Bounds on the lowest ²T₂ and ⁴T₁ levels of three electrons on five charges 5/4 (centred tetrahedron, R = 1.5 bohr)

Three electrons move in the continuum around fixed point charges: X(2), X(3), X(4) and X(5) form a regular tetrahedron, at a distance R from X(1) at its centre, where R = 1.5. In atomic units Ĥ = h₁ + h₂ + h₃ + 1/r₁₂ + 1/r₁₃ + 1/r₂₃, with h = −∇²/2 − (5/4)/r_X(1) − (5/4)/r_X(2) − (5/4)/r_X(3) − (5/4)/r_X(4) − (5/4)/r_X(5). Energies omit the Coulomb energy among the centres, 4·(25/16)/1.5 + 6·(25/16)/2.4495 ≈ 7.994. The point group is Td, with X(1) at (0, 0, 0) and X(2) at (0.87, 0.87, 0.87) and the others placed by symmetry. In each of the sectors ²T₂ (transforming like z) and ⁴T₁ (transforming like z(x² − y²)), the levels are E₀ ≤ E₁ ≤ …, with each multiplet counted once. Enclose E₀.

Bounds are rounded outwards (lower ones and ρ down, upper ones up). Percentage gaps come from the printed numbers.

The simplest bound unites the centres. With the hydrogen-like g_A = −∇²/2 − 6.25/r_A, h = (1/5)g_X(1) + (1/5)g_X(2) + (1/5)g_X(3) + (1/5)g_X(4) + (1/5)g_X(5), so dropping the repulsion and filling each g's shells gives at least −43.9453125 for doublets (1s² 2s) and −29.296875 for quartets (1s 2s 2p). The states of h below −1 are counted by the eigenvalues above 1 of its Birman–Schwinger kernel. Expanding that in 1425 Sturmians, with a bound on the rest, shows that eigenvalue number 27 is at most 0.954, so there are only 26: 4×a₁ + 5×t₂ + 2×e + t₁. Gaussian orbitals |i⟩ approximate those, and 2×t₂ + 2×a₁ + e more allow for correlation. Bounds on their residuals prove h ≥ Σ eᵢ|i⟩⟨i| − 1(1 − P), where P projects on all 36. These are the main ones used below, with their radius about the centre of charge, their mean inverse distance from each kind of centre (which shows where they sit) and their e:

orbital | √⟨r²⟩ | ⟨1/r_X(1)⟩ | ⟨1/r_X(2)⟩ | e
1a₁ | 1.10 | 1.41 | 0.68 | −4.056
1t₂ | 1.67 | 0.72 | 0.70 | −2.950
2a₁ | 2.00 | 0.99 | 0.58 | −2.322
2t₂ | 2.13 | 0.56 | 0.53 | −1.948
1e | 2.4 | 0.50 | 0.46 | −1.770
3t₂ | 3.2 | 0.44 | 0.38 | −1.490

Without repulsion a configuration has its bare energy, the sum of its e. Bazley's projection restores part of the repulsion: by Cauchy–Schwarz, 1/r₁₂ is at least the operator that is (Q r₁₂ Q)⁻¹ on a set Q of orbital pairs and 0 elsewhere. One use of it is to split Ĥ into pairs, as half the sum of hᵢ + hⱼ + 2/rᵢⱼ. Each term is then above −5.985 (³T₂) as a triplet and −6.622 (¹A₁) as a singlet. That gives (3/4)(−5.985 − 6.622) ≥ −9.456 for doublets, which have on average 3/2 pairs of each kind, and (3/2)(−5.985) ≥ −8.978 for quartets, whose three pairs are all triplets. With the three projected repulsions kept together, a state with an electron outside P is only known to lie above the other two electrons' bound plus that electron's −1. That is a ceiling on the bounds, at −7.311 − 1 = −8.311 for doublets and −6.479 − 1 = −7.479 for quartets. With all pairs in Q, the sectors with the lowest bounds are:

sector | lowest configuration | bare | configurations | E₀ ≥
²T₂ | (1a₁)² 1t₂ | −4.056 − 4.056 − 2.950 = −11.062 | 2083 | −9.180
²A₁ | (1a₁)² 2a₁ | −4.056 − 4.056 − 2.322 = −10.434 | 792 | −8.617
²E | 1a₁ (1t₂)² | −4.056 − 2.950 − 2.950 = −9.956 | 1301 | −8.403
²T₁ | 1a₁ (1t₂)² | −4.056 − 2.950 − 2.950 = −9.956 | 1797 | ceiling
⁴T₁ | 1a₁ (1t₂)² | −4.056 − 2.950 − 2.950 = −9.956 | 881 | −8.474
⁴T₂ | 1a₁ 1t₂ 2a₁ | −4.056 − 2.950 − 2.322 = −9.328 | 919 | −7.886
⁴A₁ | 1a₁ 1t₂ 2t₂ | −4.056 − 2.950 − 1.948 = −8.954 | 313 | −7.616
⁴E | 1a₁ 1t₂ 2t₂ | −4.056 − 2.950 − 1.948 = −8.954 | 576 | −7.537
⁴A₂ | (1t₂)³ | −2.950 − 2.950 − 2.950 = −8.850 | 275 | −7.503

The next bare energies in ²T₂ are (1a₁)² 2t₂ at −10.060, 1a₁ (1t₂)² at −9.956 and (1a₁)² 3t₂ at −9.602. The next bare energies in ⁴T₁ are 1a₁ 1t₂ 2t₂ at −8.954, 1a₁ 1t₂ 1e at −8.776 and 1a₁ 1t₂ 3t₂ at −8.496. With Q limited to pairs of the lowest orbitals (51 s in all), the ceiling and the first two levels' bounds are:

orbitals | ²T₂ ceiling | E₀ ≥ | E₁ ≥ | ⁴T₁ ceiling | E₀ ≥ | E₁ ≥
4 | −8.385 | −9.334 | −9.301 | −7.522 | −8.565 | −8.471
5 | −8.350 | −9.299 | −9.270 | −7.509 | −8.548 | −8.458
8 | −8.348 | −9.256 | −8.839 | −7.505 | −8.534 | −8.276
13 | −8.342 | −9.232 | −8.528 | −7.494 | −8.507 | −7.690
18 | −8.337 | −9.227 | −8.523 | −7.493 | −8.505 | −7.679
26 | −8.336 | −9.222 | −8.413 | −7.492 | −8.500 | −7.595
30 | −8.323 | −9.197 | −8.396 | −7.483 | −8.484 | −7.584
36 | −8.311 | −9.180 | −8.380 | −7.479 | −8.474 | −7.575

For a normalized ψ of K symmetrized correlated Gaussians, λ = ⟨Ĥ⟩ is an upper bound and r = (Ĥ − λ)ψ is the residual. If λ < ρ ≤ E₁, then (Ĥ − E₀)(Ĥ − ρ) ≥ 0, which gives Temple's E₀ ≥ λ − ‖r‖²/(ρ − λ). Even with half its kinetic energy, h is certified to stay above −5.1. So with T the electrons' kinetic energy and any s > 0, Ĥ + c ≥ (T + s)/2 for c = 15.3 + s/2. Dividing the product by Ĥ + c discounts the residual's short wavelengths, and gives the weighted bound E₀ ≥ λ − μ(ρ + c)/(ρ − λ) for a certified μ ≥ 2⟨r|(T + s)⁻¹|r⟩. Both norms are rounded up far enough to cover the rounding of λ.

²T₂ has ρ = −8.38, s = 2 and c = 16.3:

K | λ | ‖r‖² | μ | Temple's bound | weighted bound | seconds
1 | −8.787 | 3.52 | 0.482 | −17.44 | −18.167 | 0.2
2 | −8.987 | 3.26 | 0.267 | −14.36 | −12.471 | 0.4
4 | −9.067 | 2.38 | 0.120 | −12.54 | −10.451 | 0.9
8 | −9.101 | 1.91 | 0.0603 | −11.76 | −9.764 | 2.3
16 | −9.122 | 1.21 | 0.0263 | −10.76 | −9.403 | 8.3
32 | −9.131 | 0.763 | 0.0104 | −10.15 | −9.241 | 31
64 | −9.1344 | 0.441 | 0.00293 | −9.719 | −9.1652 | 110

In the last row ρ − λ = 0.7544, so the weighted bound subtracts 0.00293·7.92/0.7544 ≤ 0.0308.

⁴T₁ has ρ = −7.575, s = 2 and c = 16.3:

K | λ | ‖r‖² | μ | Temple's bound | weighted bound | seconds
1 | −8.199 | 3.37 | 0.377 | −13.60 | −13.471 | 0.3
2 | −8.335 | 2.88 | 0.200 | −12.13 | −10.632 | 0.6
4 | −8.406 | 2.13 | 0.0846 | −10.97 | −9.295 | 1.5
8 | −8.436 | 1.50 | 0.0363 | −10.18 | −8.804 | 3.9
16 | −8.449 | 1.09 | 0.0131 | −9.70 | −8.580 | 12
32 | −8.4544 | 0.584 | 0.00368 | −9.119 | −8.4910 | 36
64 | −8.4557 | 0.306 | 0.00106 | −8.804 | −8.4663 | 120

In the last row ρ − λ = 0.8807, so the weighted bound subtracts 0.00106·8.725/0.8807 ≤ 0.0106.

Here are the lower bounds together. In brackets is each one's gap to the best upper bound, relative to the ionization energy (the ion's ground energy, from a separate trial function, less this level's upper bound: −7.283 + 9.134 = 1.851 for ²T₂) and the mean electron repulsion (1.418 for ⁴T₁).

method | ²T₂ | ⁴T₁
united centres | −43.946 (1881%) | −29.297 (1470%)
bare | −11.062 (104%) | −9.956 (106%)
pairs | −9.456 (17%) | −8.978 (37%)
Bazley, 36 orbitals | −9.180 (2.5%) | −8.474 (1.3%)
Temple | −9.719 (32%) | −8.804 (25%)
weighted | −9.1652 (1.7%) | −8.4663 (0.75%)
E₀ ∈ | [−9.1652, −9.1344] | [−8.4663, −8.4557]

⁴T₁ − ²T₂ is in [0.6681, 0.7095], and the first row whose bound on ⁴T₁ proves that order is "pairs". Adding at least 7.993 for the centres puts ²T₂ above −1.173, at least 1.170 above separated centres with one 1s electron on a charge 5/4, one 1s electron on another charge 5/4 and one 1s electron on another charge 5/4 (−25/32 − 25/32 − 25/32 = −2.34375). Adding at least 7.993 for the centres puts ⁴T₁ above −0.474, at least 1.869 above separated centres with one 1s electron on a charge 5/4, one 1s electron on another charge 5/4 and one 1s electron on another charge 5/4. The lowest doublet is ²T₂, as the same methods give ²A₁ ≥ −8.617, ²E ≥ −8.403 and at least −8.311 in every other sector. The lowest quartet is ⁴T₁, as the same methods give ⁴T₂ ≥ −7.886, ⁴A₁ ≥ −7.616, ⁴E ≥ −7.537 and at least −7.503 in every other sector. The last trial functions have these means, which are not bounds (Σ runs over the electrons or their pairs, and equivalent centres are averaged):

state | kinetic energy | r₁₂ | Σ1/rᵢⱼ | Σ1/r_X(1) | Σ1/r_X(2)
²T₂ | 3.016 | 2.11 | 1.736 | 3.037 | 2.018
⁴T₁ | 3.538 | 2.39 | 1.418 | 2.580 | 2.037